Is the CCSD density matrix that of any state? GeF⁺ at 2.5 Å, (10e, 8o)

The bond is stretched from 1.69 to 2.5 Å. H is the Coulomb Hamiltonian of 10 electrons in the 8 natural orbitals of a ¹A₁ CASSCF/cc-pVDZ solution, with 15 inner orbitals (8 a₁, 1 a₂, 3 b₁, 3 b₂) kept full. This finite model is defined by its integrals in double precision, and its lower bounds say nothing about the continuum.

Orbitals (C2v labels; main atomic weights; outer means beyond the valence shells):
1 (a₁): F 2sσ
2 (a₁): Ge 4sσ
3 (b₁), 4 (b₂): F 2pπ
5 (a₁): σ; F 2p 71%, Ge 4p 28%
6 (a₁): σ*; Ge 4p 62%, F 2p 26%
7 (b₁), 8 (b₂): outer F pπ

The determinant Φ with occupations |22222000⟩ lies at −2174.3538 hartree. E is H's lowest singlet eigenvalue, in millihartree (mEh) from there, and −E will be called the correlation energy. Which positivity conditions do the CCSD moments break, and does that take the CCSD energy below E?

Energy bounds are rounded outwards (lower ones down, upper ones up), and the Hartree–Fock, MP2, CCSD and CCSD(T) energies towards E. The bounds' gaps, and the percentages that follow, come from the printed numbers.

⟨H⟩ is linear in the one- and two-electron density matrices (the moments), so its minimum under conditions that every state obeys is a lower bound, here certified in interval arithmetic. The minimizing moments are called the optimum. With annihilators a, occupations n = a†a and their total N, ⟨B†B⟩ ≥ 0 for any linear combination B of monomials aa (D), a†a† (Q) or a†a (G). For aaa (T1) or a†aa (T2), the three-electron terms cancel in ⟨B†B + BB†⟩ ≥ 0. The moments are spin-invariant, and obey the sum rules ⟨X(N − 10)⟩ = ⟨XS_z⟩ = 0 for X = 1 or a†a.

Full CI (328 ¹A₁ functions) gives a state Ψ with the leading weights |22222000⟩ 0.928, |22220200⟩ 0.045, |22211101⟩ 0.0065, |22121110⟩ 0.0065, |22112011⟩ 0.0046, |22022020⟩ 0.0026. Ψ proves E ≤ −130.355 and is numerically exact, so a lower bound's gap to that is its own slack. MP2, CCSD (iterated from the CISD amplitudes) and CCSD(T) are floating-point values for the same H, on the restricted Hartree–Fock solution that Φ relaxes to. Its HOMO–LUMO gap is 0.60 hartree. In mEh from Φ, it lies at −1.068, MP2 at −133.039, CCSD at −128.045 and CCSD(T) at −129.631.

The CCSD moments are symmetrized matrix elements between its left (Λ) and right states. They obey the sum rules and give its energy, but since the two states differ, squares need not be positive. Like the optima, they are uncertified. In this selection, n with no arrow counts both spins, and S is an orbital's spin.
rounded mean of | Ψ | CCSD | DQG+T1+T2 | DQG
n₁ | 1.999 | 1.999 | 1.999 | 1.999
n₂ | 1.998 | 1.998 | 1.998 | 1.997
n₃, n₄ | 1.981 | 1.983 | 1.981 | 1.979
n₅ | 1.894 | 1.897 | 1.894 | 1.888
n₆ | 0.109 | 0.106 | 0.109 | 0.118
n₇, n₈ | 0.019 | 0.017 | 0.019 | 0.020
a†₆↑a†₆↓a₅↓a₅↑ | −0.208 | −0.206 | −0.208 | −0.214
a†₇↑a†₇↓a₃↓a₃↑ | −0.054 | −0.053 | −0.055 | −0.057
a†₆↑a†₆↓a₂↓a₂↑ | −0.030 | −0.028 | −0.030 | −0.035
S₅·S₆ | −0.009 | −0.009 | −0.009 | −0.008
S₃·S₇ | −0.008 | −0.008 | −0.008 | −0.009

An eigenvalue is the least value of a condition's mean square over B with coefficients of norm 1. For the CCSD moments:
condition | eigenvalue | its operator B
D | −0.00010 | 0.71 a₈↓a₆↑ − 0.71 a₈↑a₆↓ + …
Q | −0.00018 | 0.94 a†₅↑a†₅↓ + 0.20 a†₆↑a†₆↓ − 0.18 a†₃↑a†₃↓ − 0.18 a†₄↑a†₄↓ + …
G | −0.00016 | 0.44 a†₃↑a₇↑ + 0.44 a†₃↓a₇↓ + 0.44 a†₄↑a₈↑ + 0.44 a†₄↓a₈↓ − 0.33 a†₅↑a₆↑ + …
T1 | −0.00009 | 0.68 a₈↑a₆↓a₂↑ − 0.68 a₈↓a₆↑a₂↑ − 0.18 a₈↓a₆↑a₁↑ + 0.17 a₈↑a₆↓a₁↑ + …
T2 | −0.00058 | 0.50 n₆↓a₅↑ + 0.46 n₆↑a₅↑ − 0.34 n₅↓a₅↑ − 0.30 a†₅↓a₆↓a₆↑ + 0.21 a†₇↑a₆↑a₃↑ + …

CCSD violates D, for example on orbitals 3 [F 2pπ], 5 [σ], 6 [σ*] and 7 [outer F pπ]. Take B₁ = a₅↑a₃↑ and B₂ = a₇↑a₆↑.
rounded mean of | Ψ | CCSD
B₁†B₁ = n₃↑n₅↑ | 0.93941 | 0.94086
B₂†B₂ = n₆↑n₇↑ | 0.00187 | 0.00103
B₁†B₂ = a†₃↑a†₅↑a₇↑a₆↑ | 0.03399 | 0.03203
In the last column the cross term's size exceeds the Cauchy–Schwarz limit √(0.94086×0.00103) = 0.03113. For B = B₁ − 26B₂, ⟨B†B⟩ = 0.94086 + 676×0.00103 − 52×0.03203 = −0.02842, against 0.43605 in Ψ.

CCSD violates Q, for example on orbitals 5 [σ] and 6 [σ*]. Take B₁ = a†₆↑a†₆↓ and B₂ = a†₅↑a†₅↓.
rounded mean of | Ψ | CCSD
B₁†B₁ = (1−n₆↑)(1−n₆↓) = 1 − n₆↑ − n₆↓ + n₆↑n₆↓ | 0.93867 | 0.94081
B₂†B₂ = (1−n₅↑)(1−n₅↓) = 1 − n₅↑ − n₅↓ + n₅↑n₅↓ | 0.04643 | 0.04513
B₁†B₂ = a₆↓a₆↑a†₅↑a†₅↓ = a†₅↑a†₅↓a₆↓a₆↑ | −0.20767 | −0.20638
In the last column the cross term's size exceeds the Cauchy–Schwarz limit √(0.94081×0.04513) = 0.20606. For B = 2B₁ + 9B₂, ⟨B†B⟩ = 4×0.94081 + 81×0.04513 − 36×0.20638 = −0.01091, against 0.03939 in Ψ.

CCSD violates G, for example on orbitals 3 [F 2pπ], 5 [σ], 6 [σ*] and 7 [outer F pπ]. Take B₁ = a†₆↑a₃↓ and B₂ = a†₅↑a₇↓.
rounded mean of | Ψ | CCSD
B₁†B₁ = n₃↓(1−n₆↑) = n₃↓ − n₃↓n₆↑ | 0.93898 | 0.94058
B₂†B₂ = (1−n₅↑)n₇↓ = n₇↓ − n₅↑n₇↓ | 0.00279 | 0.00198
B₁†B₂ = a†₃↓a₆↑a†₅↑a₇↓ = a†₃↓a†₅↑a₇↓a₆↑ | 0.04551 | 0.04372
In the last column the cross term's size exceeds the Cauchy–Schwarz limit √(0.94058×0.00198) = 0.04315. For B = B₁ − 20B₂, ⟨B†B⟩ = 0.94058 + 400×0.00198 − 40×0.04372 = −0.01622, against 0.23458 in Ψ.

CCSD violates T1, for example on orbitals 2 [Ge 4sσ], 3 [F 2pπ], 5 [σ], 6 [σ*] and 7 [outer F pπ]. Take B₁ = a₅↑a₃↑a₂↑ and B₂ = a₇↑a₆↑a₂↑ (braces are anticommutators).
rounded mean of | Ψ | CCSD
{B₁†, B₁} = n₂↑n₃↑n₅↑ + (1−n₂↑)(1−n₃↑)(1−n₅↑) = 1 − n₂↑ − n₃↑ − n₅↑ + n₂↑n₃↑ + n₂↑n₅↑ + n₃↑n₅↑ | 0.93842 | 0.94001
{B₂†, B₂} = n₂↑n₆↑n₇↑ + (1−n₂↑)(1−n₆↑)(1−n₇↑) | 0.00186 | 0.00104
{B₁†, B₂} = [n₂↑ + (1−n₂↑)]a†₃↑a†₅↑a₇↑a₆↑ = a†₃↑a†₅↑a₇↑a₆↑ | 0.03399 | 0.03203
In the last column the cross term's size exceeds the Cauchy–Schwarz limit √(0.94001×0.00104) = 0.03127. For B = B₁ − 26B₂, ⟨B†B + BB†⟩ = 0.94001 + 676×0.00104 − 52×0.03203 = −0.02251, against 0.42830 in Ψ.

CCSD violates T2, for example on orbitals 2 [Ge 4sσ], 3 [F 2pπ], 5 [σ], 6 [σ*] and 7 [outer F pπ]. Take B₁ = a†₇↓a₅↑a₂↑, B₂ = a†₆↓a₃↑a₂↑ and B₃ = a†₃↓a₆↑a₂↑.
rounded mean of | Ψ | CCSD
{B₁†, B₁} = n₂↑n₅↑(1−n₇↓) + (1−n₂↑)(1−n₅↑)n₇↓ = n₇↓ + n₂↑n₅↑ − n₂↑n₇↓ − n₅↑n₇↓ | 0.93947 | 0.94106
{B₂†, B₂} = n₂↑n₃↑(1−n₆↓) + (1−n₂↑)(1−n₃↑)n₆↓ | 0.93897 | 0.94056
{B₃†, B₃} = n₂↑(1−n₃↓)n₆↑ + (1−n₂↑)n₃↓(1−n₆↑) | 0.00299 | 0.00218
{B₁†, B₂} = −[n₂↑ + (1−n₂↑)]a†₅↑a†₆↓a₇↓a₃↑ = −a†₅↑a†₆↓a₇↓a₃↑ | 0.00084 | 0.00084
{B₁†, B₃} = [n₂↑ + (1−n₂↑)]a†₃↓a†₅↑a₇↓a₆↑ = a†₃↓a†₅↑a₇↓a₆↑ | 0.04551 | 0.04372
{B₂†, B₃} = −[n₂↑ + (1−n₂↑)]a†₃↑a†₃↓a₆↓a₆↑ = −a†₃↑a†₃↓a₆↓a₆↑ | 0.01355 | 0.01368
For B = 3B₁ + B₂ − 60B₃, the last column gives ⟨B†B + BB†⟩ = 9×0.94106 + 0.94056 + 3600×0.00218 + 6×0.00084 − 360×0.04372 − 120×0.01368 = −0.11766, against 2.15364 in Ψ.

The lower bounds L are:
conditions | L | gap over −E | seconds
DQ | −663.699 | 409% | 0.06
DQG | −135.283 | 3.8% | 0.1
DQG+T1 | −133.827 | 2.7% | 0.2
DQG+T1+T2 | −130.674 | 0.24% | 1.7
Each comes with an identity ⟨H⟩ − L = a sum of squares, which holds for any moments that obey the sum rules. Split by condition, the certificates found give, in mEh:
certificate | moments | D | Q | G | T1 | T2 | rounding | ⟨H⟩ − L
DQ | Ψ | 131.342 | 402.000 | – | – | – | 0.002 | 533.344
DQ | CCSD | 128.552 | 407.102 | – | – | – | 0.000 | 535.654
DQG | Ψ | 0.531 | 0.777 | 3.619 | – | – | 0.001 | 4.928
DQG | CCSD | 0.499 | 0.896 | 5.843 | – | – | 0.000 | 7.238
DQG+T1 | Ψ | 0.071 | 0.394 | 2.247 | 0.760 | – | 0.000 | 3.472
DQG+T1 | CCSD | 0.010 | 0.535 | 4.553 | 0.684 | – | 0.000 | 5.782
DQG+T1+T2 | Ψ | 0.000 | 0.008 | 0.002 | 0.000 | 0.308 | 0.001 | 0.319
DQG+T1+T2 | CCSD | 0.000 | 0.047 | 0.008 | 0.000 | 2.574 | 0.000 | 2.629

CCSD is at least 2.310 mEh above E (about 1.8% of −E), although no state has its moments. CCSD(T) is at least 0.724 mEh above E (about 0.56% of −E). Only DQG+T1+T2 shows that MP2 is below E, and puts it at least 2.365 mEh below (about 1.8% of −E).